Density-matrix conditions for p-quinone methide in the extended Hubbard model

The molecule is C₇H₆O, with the SMILES C=C1C=CC(=O)C=C1. Its eight heavy atoms, numbered in that order, have one π orbital each, and the eight bonds are 1–2–3–4–5–6, 7–8, 2–8 and 5–7. The Hamiltonian is H = −t Σ hᵢⱼ + Σ εᵢnᵢ + U Σ nᵢ↑nᵢ↓ + V Σ (nᵢ − 1)(nⱼ − 1), where hᵢⱼ = Σσ (c†ᵢσ cⱼσ + h.c.) hops along a bond. Here t = 1, U = 3 and V = 0.5 on the bonds, so energies are in units of t. The site energy εᵢ is −1 on oxygen 6, and 0 elsewhere.

We bound E₀, the lowest energy of this finite lattice model with eight π electrons and any spin, by minimizing ⟨H⟩ under conditions that every two-electron density matrix obeys. The dual solutions are verified in interval arithmetic.

Bounds are rounded outwards (lower ones down, upper ones up). Gaps, gains and their percentages come from the printed numbers.

The Hückel levels are −2.251, −1.686, −1, −0.724, 0.121, 1, 1.396 and 2.145, so eight free electrons close a shell below a gap of 0.845. The best determinant found, which breaks spin symmetry with |n↑ − n↓| up to 0.78, gives E₀ ≤ −6.312 and a Lanczos vector of spin 0 over 4900 determinants gives E₀ ≤ −7.008, a correlation energy of 0.696.

Averaged over spin rotations and the symmetry (3↔8, 4↔7), the one- and two-electron density matrices have 616 distinct entries, which fix ⟨H⟩ and are tied by ⟨Σnᵢ⟩ = 8 and ⟨c†c(Σnᵢ − 8)⟩ = 0. Condition D asks for ⟨A†A⟩ ≥ 0 for every combination A of products cc, which gives blocks of 36 singlet and 28 triplet pairs. Alone, it lets all 28 electron pairs take the ground state of two electrons with the one-body terms divided by 7, after the products of charges are expanded. That energy is at least −0.8788 for a singlet and −0.8641 for a triplet, so E₀ ≥ 4 + 28×(−0.8788) = −20.6064. This puts 5.21 electrons in one orbital.

Q does the same for c†c†, and G for c†c less a constant, with 64 charge and 64 spin operators. T1 and T2 ask for ⟨A†A + AA†⟩ ≥ 0 with A made of ccc or of c†cc, in which three-electron terms cancel; T2 has 512 spin-½ and 224 spin-3/2 operators. Symmetry splits the blocks further.

conditions | largest block | seconds | E₀ ≥ | gap/correlation energy
DQ | 24 | 0.6 | −8.075 | 153%
DG | 40 | 1.3 | −7.246 | 34%
DQG | 40 | 1.5 | −7.187 | 26%
DQG + T1 | 94 | 4.8 | −7.069 | 8.8%
DQG + T2 terms within a bond | 40 | 1.6 | −7.187 | 26%
DQG + T2 terms on any two atoms | 108 | 2.9 | −7.123 | 17%
DQG + T1 + T2 | 288 | 44 | −7.040 | 4.6%

The optima found violate the missing conditions by these lowest eigenvalues, for A with a unit vector of coefficients over distinct products of spin orbitals.

optimum | Q (singlet, triplet) | G (charge, spin) | T1 (spin ½, 3/2) | T2 (spin ½, 3/2)
D | −2.9, −2.9 | −11, −16 | −3.0, −3.0 | −16, −16
DQ | imposed | −0.67, −0.34 | −0.18, −0.14 | −0.70, −0.37
DG | −0.060, −0.0084 | imposed | −0.061, −0.022 | −0.079, −0.035
DQG | imposed | imposed | −0.026, −0.016 | −0.038, −0.025
DQG + T1 | imposed | imposed | imposed | −0.0041, −0.0053

A most violated T2 operator at the DQG optimum has 1%, 39% and 60% of its weight on one, two and three atoms. Of the 0.147 that T1 and T2 gain together, T1 alone brings 80% and T2 within bonds 0%. Taking one block out of DQG lowers its unrounded bound by 0.606 for G's charge block, 0.193 for G's spin block, 0.053 for Q's singlets, 0.035 for D's singlets and 0.002 for D's triplets, and by under 0.001 for Q's triplets. Some of the uncertified optimal moments compare with the symmetry-averaged trial state's as follows.

moment | DQ | DQG | all five | trial state
⟨n₁⟩ | 0.965 | 0.973 | 0.976 | 0.976
⟨n₂⟩ | 0.991 | 0.989 | 0.991 | 0.991
⟨n₄⟩ | 0.997 | 0.994 | 0.995 | 0.996
⟨n₅⟩ | 0.939 | 0.930 | 0.920 | 0.916
⟨n₁↑n₁↓⟩ | 0.078 | 0.082 | 0.091 | 0.095
⟨n₂↑n₂↓⟩ | 0.114 | 0.149 | 0.163 | 0.166
⟨n₃↑n₃↓⟩ | 0.100 | 0.131 | 0.139 | 0.141
⟨n₄↑n₄↓⟩ | 0.109 | 0.137 | 0.145 | 0.148
⟨n₅↑n₅↓⟩ | 0.092 | 0.128 | 0.136 | 0.138
⟨h₁₂⟩ | 1.319 | 1.249 | 1.292 | 1.320
⟨h₂₃⟩ | 0.785 | 0.875 | 0.849 | 0.833
⟨h₃₄⟩ | 1.411 | 1.392 | 1.428 | 1.448
⟨h₄₅⟩ | 0.790 | 0.869 | 0.846 | 0.830
⟨h₅₆⟩ | 1.306 | 1.278 | 1.320 | 1.347
⟨S₁·S₂⟩ | −0.487 | −0.354 | −0.352 | −0.359
⟨S₂·S₃⟩ | −0.207 | −0.164 | −0.143 | −0.133
⟨S₃·S₄⟩ | −0.534 | −0.382 | −0.389 | −0.395
⟨S₄·S₅⟩ | −0.206 | −0.157 | −0.137 | −0.127
natural occupation 3 | 1.850 | 1.862 | 1.865 | 1.871
natural occupation 4 | 1.825 | 1.630 | 1.655 | 1.679
natural occupation 5 | 0.175 | 0.374 | 0.353 | 0.329
natural occupation 6 | 0.150 | 0.136 | 0.131 | 0.126

As the electron number N varies, the first three rungs give these lower bounds.

N | best determinant | trial spin | E₀ ≤ | DQ | DG | DQG | last gap/correlation energy
6 | −7.128 | 0 | −7.640 | −8.532 | −7.949 | −7.883 | 47%
7 | −6.965 | 1/2 | −7.631 | −8.667 | −7.948 | −7.890 | 39%
8 | −6.312 | 0 | −7.008 | −8.075 | −7.246 | −7.187 | 26%
9 | −4.471 | 1/2 | −5.084 | −6.093 | −5.587 | −5.311 | 37%
10 | −1.927 | 0 | −2.593 | −3.397 | −3.152 | −2.747 | 23%